A two-dimensional exciton moving across a magnetic field

An electron and a hole with mass ratio m_h/m_e = 1.5 have pseudomomentum K = 0.5 across a field B = 0.5, which puts their guiding centres K/B = 1 apart. In units with reduced mass and Coulomb coupling 1, their relative motion has H = ½(p + A)² + 0.03(x − 1)² + 0.03y² − 1/r, with A = (−0.05y, 0.05x). Enclose E, the lowest level, in the 2D continuum.

Bounds, including intermediate ones, are rounded outwards (lower ones down, upper ones up). Gaps and percentages come from the printed numbers.

Expanded, H = H₀ − 1/r with H₀ = ½p² + 0.03125r² − 0.06x + 0.05L_z + 0.03. Its normal modes have Ω⁴ − 0.13Ω² + 0.0036 = 0, or Ω = 0.2 and 0.3. So its spectrum starts at E₀ = 0.25.

By the diamagnetic inequality, 0.498(p + A)² − 1/r ≥ −2/0.996. The rest of H is at least 0.015, so E ≥ −1.994. Giving 0.465p² to the attraction puts its level n = 1/2 at −2/0.93. Then H₀ − 0.465p² has Ω⁴ − 0.01375Ω² + 3.516e-6 = 0, or Ω = 0.01614 and 0.1161; and a classical minimum of −0.0372, so it's at least 0.028. Together, E ≥ −2.123. From above, the trial function e^(−λr) with n, m = 1/2, 0 has ⟨H⟩ = 0.5λ² − 2λ + 0.03 + (3/64)/λ², and λ = 2 gives E ≤ −1.958.

To prove E ≥ ε, show that H − ε has no negative eigenvalue. For a share t of the kinetic energy, write H − ε = [t(p² + λ²)/2 − 1/r] + W. The bracket is diagonal in the Sturmians, which are Coulomb functions with the common exponent λ and ⟨1/r⟩ = 1. Its entries are tλn − 1, with n = radial nodes + |m| + ½, so only the first few are negative. If W ≥ 0, then W ≥ WP(PWP)⁻¹PW for any projector P (Aronszajn), and with P on a few Sturmians that leaves a finite matrix. For one function φ, with w = ⟨s, Wφ⟩ on each Sturmian s, the determinant changes sign, so that one negative eigenvalue is lifted, if ⟨φ, Wφ⟩ + Σw²/(tλn − 1) < 0. Sturmians left out of a table have w = 0.

Take t = 0.95, λ = 2 and ε = −1.96. Then H₀ − 0.475p² has Ω⁴ − 0.01125Ω² + 3.906e-7 = 0, or Ω = 0.005902 and 0.1059; and a classical minimum of −0.114, so it's at least −0.058099. That is at least ε + tλ²/2 = −0.06, so W ≥ 0. For the single Sturmian φ with n, m = 1/2, 0, which L_z annihilates,
  Wφ = [0.05/r − 0.01 + 0.03125r² − 0.06x]φ.
The table has each operator's element between s and φ at λ = 1. By scaling, w is their sum with the weights −0.01/2 = −0.005, 0.03125/2³ ≈ 0.0039063 and −0.06/2² = −0.015, plus 0.05 for s = φ.
s (n, m) | overlap | r² | x | w | tλn − 1 | w²/(tλn − 1)
1/2, 0 | 1/2 | 3/4 | 0 | 0.05043 | −0.05 | −0.05086
3/2, 0 | −1/2 | −9/4 | 0 | −0.006289 | 1.85 | 2.1e-5
3/2, 1 | 0 | 0 | 3√2/8 | −0.007955 | 1.85 | 3.4e-5
3/2, −1 | 0 | 0 | 3√2/8 | −0.007955 | 1.85 | 3.4e-5
5/2, 0 | 0 | 9/4 | 0 | 0.008789 | 3.75 | 2.1e-5
5/2, 1 | 0 | 0 | −√6/8 | 0.004593 | 3.75 | 5.6e-6
5/2, −1 | 0 | 0 | −√6/8 | 0.004593 | 3.75 | 5.6e-6
7/2, 0 | 0 | −3/4 | 0 | −0.002930 | 5.65 | 1.5e-6
The last column and ⟨φ, Wφ⟩ = 0.05043 add up to −3.1e-4 < 0. That lifts the bracket's only negative entry, so E ≥ −1.96.

Now P takes all Sturmians with n ≤ N. The upper bound is Rayleigh–Ritz's in the same shells, with its own λ, and both are checked in interval arithmetic.
N | functions | λ | t | lower | upper | gap/binding | seconds, given λ
1/2 | 1 | 2 | 0.95 | −1.958765 | −1.95828 | 2.2e-4 | 0.01
3/2 | 4 | 1.8 | 0.95 | −1.9587098 | −1.958671 | 1.8e-5 | 0.01
5/2 | 9 | 2 | 0.94 | −1.95870456 | −1.9587008 | 1.7e-6 | 0.01
9/2 | 25 | 2 | 0.94 | −1.9587041680 | −1.9587041638 | 1.9e-9 | 0.02
The binding energy obeys 2.2087041638 ≤ E₀ − E ≤ 2.2087041680, and relative gaps use its lower end. The earlier lower bounds fall short of the best upper one by 1.6% (diamagnetic inequality), 7.4% (shared kinetic energy) and 0.059% (one-function projection).

Perturbation theory from −2 adds 0.04171875 at first order, and −1.516342e-4 (|m| = 0) and −0.0002953125 (|m| = 1) at second order. Its total, −1.9587282, is below the best lower bound by 0.0011% of the binding energy.

The best Ritz function's moments (uncertified), with the first trial's in brackets, are ⟨1/r⟩ ≈ 4.02 (4.00), ⟨x²⟩ ≈ 0.183 (0.188), ⟨y²⟩ ≈ 0.183 (0.188), ⟨x⟩ ≈ 0.00930 (0) and ⟨L_z⟩ ≈ −6.00e-6 (0). The weights of abs(m) = 0 and 1 are 0.99987 and 1.3e-4.

Varying K/B, which leaves E₀ the same:
K/B | binding at least | at most
0.1 | 2.2381 | 2.2382
0.6 | 2.2277 | 2.2278
1 | 2.2087 | 2.2088
1.3 | 2.1881 | 2.1882

The lowest level of H + gx is concave in g, and its slope is the mean ⟨x⟩. So the chords between lower bounds at ±g and E ≤ −1.9587041638 enclose that mean.
g | lower at g | lower at −g | mean ≥ | ≤
0.02 | −1.9585491793 | −1.9589213725 | 0.0077 | 0.0109
0.002 | −1.9586858725 | −1.9587230856 | 0.00914 | 0.00947
0.0002 | −1.9587023104 | −1.9587060318 | 0.009267 | 0.009340
The exciton's velocity is dE/dK = 0.12·(1 − ⟨x⟩), so 0.1188792 ≤ dE/dK ≤ 0.1188880, against 0.12 without the field.